Building a superpotential for a Coulomb centre inside an attractive shell in four dimensions, one function at a time

In the continuum in four dimensions, H = −½∇² + V(r) in atomic units, with V(r) = −1/r − 0.1e^(−(r − 3)²). Bound the lowest level E with ℓ = 0 and with ℓ = 2 by factorizing H. Errors are relative to the binding energy.

Bounds are rounded outwards (lower ones down, upper ones up). Errors come from the printed numbers, unless stated otherwise.

For ℓ = 0 and any φ(r), let A = d/dr − 3/(2r) + φ. On reduced radial functions H = ½A†A + L, where L = V + ½(φ′ + 3φ/r − φ²), so E ≥ inf L (Barta), as A†A ≥ 0. If the solution of Au = 0 has a finite norm and energy, it gives the upper bound ⟨L⟩. Maximizing inf L is a convex problem. Of 27 candidate terms, each step adds the one that does best and can be rounded and proved in interval arithmetic, with near ties going to the shorter formula. A few of the others, picked by rank, are compared with it, using unrounded and uncertified optima. The tables give each step's bounds, L at a few radii, and the time to round and prove the lower bound. Errors are measured from the middle of the node count's interval.

1. Alone, a constant leaves an error of 21%. Using 1/(10 + r) instead would make it 1.1 times as large, and using e^(−0.1r) instead would make it 1.2 times as large. With φ = 0.67, L = 0.005/r − 0.22445 − 0.1e^(−(r − 3)²) ≥ −0.323, tightest at r ≈ 3.0. Here u = r^(3/2) exp(−0.67r).
2. Adding r e^(−0.5r) removes 36% of the error. That gain would be 95% as large with r e^(−0.25r²), 34% with e^(−r) and 26% with 1/(1 + r). With φ = 0.77 − 0.24r e^(−0.5r), L = 0.155/r − 0.29645 − 0.48e^(−0.5r) + 0.2448r e^(−0.5r) − 0.0288r²e^(−r) − 0.1e^(−(r − 3)²) ≥ −0.303, tightest at r ≈ 0.80 and 2.9. Here u = r^(3/2) exp(−0.77r − 0.96e^(−0.5r) − 0.48r e^(−0.5r)).
3. Adding r e^(−0.25r²) removes 8.4% of the error. That gain would be 98% as large with r e^(−0.2r), 80% with r/√(100 + r²) and under 1% with 1/r. With φ = 0.77 − 0.1r e^(−0.5r) − 0.1r e^(−0.25r²), L = 0.155/r − 0.29645 − 0.2e^(−0.5r) + 0.102r e^(−0.5r) − 0.005r²e^(−r) − 0.2e^(−0.25r²) + 0.077r e^(−0.25r²) + 0.025r²e^(−0.25r²) − 0.01r²e^(−0.25r(2 + r)) − 0.1e^(−(r − 3)²) − 0.005r²e^(−0.5r²) ≥ −0.3, tightest at r ≈ 3.1.

A validated node count gives −0.267296 < E < −0.267295.
step | lower | error | upper | error | L(0.5) | L(1.6) | L(2.7) | L(4.2) | L(7) | time
1 | −0.323 | 21% | −0.2654 | 0.71% | −0.215 | −0.235 | −0.314 | −0.247 | −0.224 | 10 ms
2 | −0.303 | 13% | −0.2650 | 0.86% | −0.270 | −0.268 | −0.298 | −0.224 | −0.238 | 30 ms
3 | −0.3 | 12% | −0.26699 | 0.11% | −0.252 | −0.249 | −0.287 | −0.250 | −0.259 | 50 ms

Refitting without one term multiplies the final unrounded error by ∞ (a constant), 1.1 (r e^(−0.5r)) and 1.1 (r e^(−0.25r²)).

For ℓ = 2, L = V + ½(φ′ + 7φ/r − φ²).

1. Alone, 1/(20 + r) leaves an error of 12%. Using e^(−0.02r) instead would make it 1.3 times as large, and using 1/√r instead would make it 1.4 times as large. With φ = 10/(20 + r), L = −1/r + 35/(r(20 + r)) − 55/(20 + r)² − 0.1e^(−(r − 3)²) ≥ −0.046, tightest at r ≈ 12. Here u = r^(7/2) (20 + r)⁻¹⁰.
2. Adding r e^(−0.01r²) removes 55% of the error. That gain would be 42% as large with r/(25 + r²). With φ = 11.4/(20 + r) − 0.017r e^(−0.01r²), L = −1/r − 0.068e^(−0.01r²) + 0.00017r²e^(−0.01r²) − 0.0001445r²e^(−0.02r²) + 39.9/(r(20 + r)) + 0.1938r e^(−0.01r²)/(20 + r) − 70.68/(20 + r)² − 0.1e^(−(r − 3)²) ≥ −0.0433, tightest at r ≈ 17. Here u = r^(7/2) (20 + r)^(−11.4) exp(−0.85e^(−0.01r²)).
3. Adding 1/√r removes 28% of the error. That gain would be 99% as large with r e^(−0.1r). With φ = 10.5/(20 + r) − 0.02r e^(−0.01r²) + 0.1/√r, L = 0.325/r^(3/2) − 1.005/r − 0.08e^(−0.01r²) + 0.002√r e^(−0.01r²) + 0.0002r²e^(−0.01r²) − 0.0002r²e^(−0.02r²) + 36.75/(r(20 + r)) − 1.05/(√r (20 + r)) + 0.21r e^(−0.01r²)/(20 + r) − 60.375/(20 + r)² − 0.1e^(−(r − 3)²) ≥ −0.0427, tightest at r ≈ 9.4 and 18.

A validated node count gives −0.041124 < E < −0.041123.
step | lower | error | upper | error | L(4) | L(8.8) | L(13) | L(19) | L(30) | time
1 | −0.046 | 12% | −0.0400 | 2.7% | −0.0177 | −0.0418 | −0.0458 | −0.0416 | −0.0320 | 20 ms
2 | −0.0433 | 5.3% | −0.04072 | 0.98% | −0.0237 | −0.0418 | −0.0428 | −0.0429 | −0.0350 | 50 ms
3 | −0.0427 | 3.8% | −0.04085 | 0.67% | −0.0258 | −0.0425 | −0.0421 | −0.0425 | −0.0350 | 80 ms

At step 3 the dual optimum (uncertified), the lowest-energy distribution that these terms can't rule out, puts probabilities 0.0193, 0.5073 and 0.4734 at r ≈ 3.39, 9.31 and 17.6. Its ⟨r⟩ ≈ 13.1 and ⟨V⟩ ≈ −0.0887 compare with the true 13.8 and −0.0839.

These factorizations alone put the excitation energy between 0.224 and 0.260.